Bound states of a network with three attractive vertices and three leads

The wires are AB, BE, CF, EF of length 1; AC, AD, BC, CD, DF of length 2. Half-infinite leads start at A, B and E. A continuous ψ has the energy ∫ψ′² + Σαψ(vertex)², with α = −1/2 at A, B and D; α = 1 at C; α = 3 at E and F. Count the levels λ = −κ² below the continuum, and bound them.

Bounds on λ and κ are rounded outwards (lower ones down, upper ones up).

For given vertex values, named after the vertices, the least energy is approached with ψ linear on the wires and nearly constant on the leads:

3A²/2 + 2B² + 7C²/2 + D² + 5E² + 11F²/2 − 2AB − AC − AD − BC − 2BE − CD − 2CF − DF − 2EF
= 5(E − B/5 − F/5)² + (3/2)(A − 2B/3 − C/3 − D/3)² + (17/15)(B − 25C/34 − 5D/17 − 3F/17)² + (185/68)(C − 62D/185 − 78F/185)² + (159/370)(D − 349F/159)² + (431/159)F².

No square is negative, so nothing lies below zero.

Cutting every wire at its midpoint lowers all levels, and forcing ψ = 0 at a vertex's neighbours raises the lowest. Either way, each attractive vertex is left at the centre of a star, whose κ solves one equation.

vertex | cut star | pinned star
A | κ[1 + tanh(κ/2) + 2 tanh(κ)] = 1/2, κ ≤ 0.292 | unbound: Σ1/ℓ = 2 ≥ 1/2
B | κ[1 + 2 tanh(κ/2) + tanh(κ)] = 1/2, κ ≤ 0.311 | unbound: Σ1/ℓ = 5/2 ≥ 1/2
D | κ[3 tanh(κ)] = 1/2, κ ≤ 0.42 | unbound: Σ1/ℓ = 3/2 ≥ 1/2

So the stars only exclude levels below −0.177.

With R the inverse of the zero-energy form's matrix, changing one α by −1/Rᵥᵥ makes that form singular, and a level passes through zero.

vertex | α | Rᵥᵥ | the count becomes
A | −1/2 | 4.657 | 1 for α < about −0.715
B | −1/2 | 2.794 | 1 for α < about −0.858
C | 1 | 484/431 | 1 for α < 53/484 ≈ 0.110
D | −1/2 | 4.104 | 1 for α < about −0.744
E | 3 | 162/431 | 1 for α < 55/162 ≈ 0.340
F | 3 | 159/431 | 1 for α < 46/159 ≈ 0.289